Order of two Bloch levels at M in a hexagonal lattice with space group P6₃mc

A particle in the infinite continuum has H = −∇² + V, with

V = 0.4 C₁ + 0.4 C₂
C₁ = [sin x − sin y − sin(x − y)] sin z
C₂ = sin 2z

The coordinates are the phases bᵢ·r of the cell's reciprocal basis, so ∇² = ∂x² + ∂x∂y + ∂y² + 1.5∂z², with energies in units of ħ²b₁²/2m. Reciprocal vectors G = (h, j, l) have integer entries, and |G|² = h² + hj + j² + 1.5l².

At Bloch vector k = (1/2, 0, 0), sector A is even under (x, y, z) → (−x, −x + y, z + π) and (x, x − y, z). Sector B is even under (x, x − y, z), and odd under (−x, −x + y, z + π). Bound their lowest levels, E_A and E_B, and Δ = E_B − E_A.

Bounds are rounded outwards (lower ones down, upper ones up), and each term in a sum's upper bound is rounded up. Percentages and bounds on Δ come from the printed numbers.

Term by term V ≥ −(0.4×3 + 0.4×1) = −1.6, and subdividing the cell proves V ≥ v = −1.25.

Sector A has symmetrized waves of kinetic energy 0.25, 0.75, 1.75, …, of which five are needed.

function | kinetic energy t | mean square
f₁ = cos(x/2) | 0.25 | 1/2
f₂ = sin(x/2) sin z | 1.75 | 1/4
f₃ = sin(3x/2 − y) sin z + sin(x/2 + y) sin z | 3.25 | 1/2
f₄ = sin(3x/2) sin z | 3.75 | 1/4
f₅ = cos(x/2) sin 2z | 6.25 | 1/4

C₁f₁ = (1/2) f₂ − (1/2) f₃ + (1/2) f₄
C₂f₁ = f₅
Vf₁ = 0.2 f₂ − 0.2 f₃ + 0.2 f₄ + 0.4 f₅

So f₁ has energy θ = 0.25, and squared couplings (after normalization) w₂ = 0.2²/2 = 0.02, w₃ = 0.2² = 0.04, w₄ = 0.2²/2 = 0.02 and w₅ = 0.4²/2 = 0.08. W = V − v is nonnegative with mean 1.25 in f₁, so Cauchy–Schwarz gives W ≥ |Wf₁⟩⟨Wf₁|/⟨f₁, Wf₁⟩ (Aronszajn). This rank-one term lifts the lowest level of −∇² + v from −1 to at least E, for any E between that and the next level, −0.5, at which Σ w/(t + v − E) ≤ 1.25²/(E + 1) − 1.25. At E = −0.51 the left side is 0.02/1.01 + 0.04/2.51 + 0.02/3.01 + 0.08/5.51 ≤ 0.020 + 0.016 + 0.007 + 0.015 = 0.058 and the right is at least 1.938, so E_A ≥ −0.51. V averages 0 in f₂, so f₁ + u f₂ has energy (0.25 + 0.2 u + 0.875 u²)/(1 + 0.5 u²), and u = −0.13 gives E_A ≤ 0.24.

Sector B starts at t = 0.25, 1.75, 1.75, …, of which six are needed.

function | t | mean square
g₁ = sin(x/2) | 0.25 | 1/2
g₂ = cos(x/2) sin z | 1.75 | 1/4
g₃ = cos(x/2 − y) sin z | 2.25 | 1/4
g₄ = cos(3x/2 − y) sin z + cos(x/2 + y) sin z | 3.25 | 1/2
g₅ = cos(3x/2) sin z | 3.75 | 1/4
g₆ = sin(x/2) sin 2z | 6.25 | 1/4

C₁g₁ = (1/2) g₂ − g₃ + (1/2) g₄ − (1/2) g₅
C₂g₁ = g₆
Vg₁ = 0.2 g₂ − 0.4 g₃ + 0.2 g₄ − 0.2 g₅ + 0.4 g₆

Here θ = 0.25, and w₂ = 0.2²/2 = 0.02, w₃ = 0.4²/2 = 0.08, w₄ = 0.2² = 0.04, w₅ = 0.2²/2 = 0.02 and w₆ = 0.4²/2 = 0.08. Now W has mean 1.25, and E = 0.08 lies between −1 and 0.5. The sum is 0.02/0.42 + 0.08/0.92 + 0.04/1.92 + 0.02/2.42 + 0.08/4.92 ≤ 0.048 + 0.087 + 0.021 + 0.009 + 0.017 = 0.182, against 1.25²/1.08 − 1.25 ≥ 0.196, so E_B ≥ 0.08. V averages 0 in g₃, so g₁ + u g₃ has energy (0.25 − 0.4 u + 1.125 u²)/(1 + 0.5 u²), and u = 0.2 gives E_B ≤ 0.22.

So far −0.16 ≤ Δ ≤ 0.73, which leaves the order open. Now let P project on a sector's n functions of least kinetic energy, listed above or not. Ritz's upper bound ignores the rest. Schur's lower bound keeps the couplings to them, but lowers V to −1.25 among them. Aronszajn's lowers W = V + 1.25 ≥ 0 to WP(PWP)⁻¹PW, and also bounds the second level, which Temple's inequality needs.

sector | n | Ritz (upper) | Schur | Aronszajn | Temple | (upper − best lower)/splitting | time
A | 1 | 0.25 | −0.51 | −0.51 | no bound | 2047% | 4 ms
A | 5 | 0.235 | 0.183 | 0.186 | −0.140 | 132% | 5 ms
A | 11 | 0.214 | 0.196 | 0.196 | 0.011 | 48% | 5 ms
A | 25 | 0.20018 | 0.19992 | 0.19993 | 0.19447 | 0.67% | 6 ms
A | 63 | 0.200005 | 0.199953 | 0.199954 | 0.198313 | 0.14% | 13 ms
A | 141 | 0.19995768 | 0.19995760 | 0.19995760 | 0.19995289 | 0.00022% | 42 ms
B | 1 | 0.25 | 0.07 | 0.09 | −0.72 | 431% | 4 ms
B | 4 | 0.24 | 0.09 | 0.11 | −0.06 | 350% | 5 ms
B | 10 | 0.184 | 0.156 | 0.157 | 0.096 | 73% | 5 ms
B | 23 | 0.16336 | 0.16275 | 0.16277 | 0.15912 | 1.6% | 6 ms
B | 53 | 0.16302 | 0.16281 | 0.16281 | 0.16090 | 0.57% | 11 ms
B | 118 | 0.1628356 | 0.1628312 | 0.1628312 | 0.1627561 | 0.012% | 28 ms
B | 262 | 0.16283143 | 0.16283142 | 0.16283142 | 0.16283130 | 2.7×10⁻⁵% | 0.1 s

Hence −0.03712626 ≤ Δ ≤ −0.03712617, and B is lower. Among all the levels at this k (uncertified), E_A is band 2 and E_B is band 1.

First-order perturbation theory gives Δ = 0, missing the splitting. Second order gives 0.25 − 0.02/1.5 − 0.04/3 − 0.02/3.5 − 0.08/6 ≈ 0.20429 for A, which is provably too high, by about 12% of |Δ|. For B it gives 0.25 − 0.02/1.5 − 0.08/2 − 0.04/3 − 0.02/3.5 − 0.08/6 ≈ 0.16429, which is provably too high, by about 3.9% of |Δ|.

Against E_B ≈ 0.16283, at n = 10 the Ritz value, 0.18301, is 0.02018 too high and the Schur bound, 0.15642, is 0.00641 too low. The omitted part of the state has mean kinetic energy 5.2 and mean potential −0.1 (uncertified), where the bound assumes −1.25. Giving every omitted function the least of their kinetic energies, 3.75, makes the Schur bound 0.13721, which multiplies its error by 4.0. Using the floor −1.6 instead makes the Schur bound 0.15347, which multiplies its error by 1.5.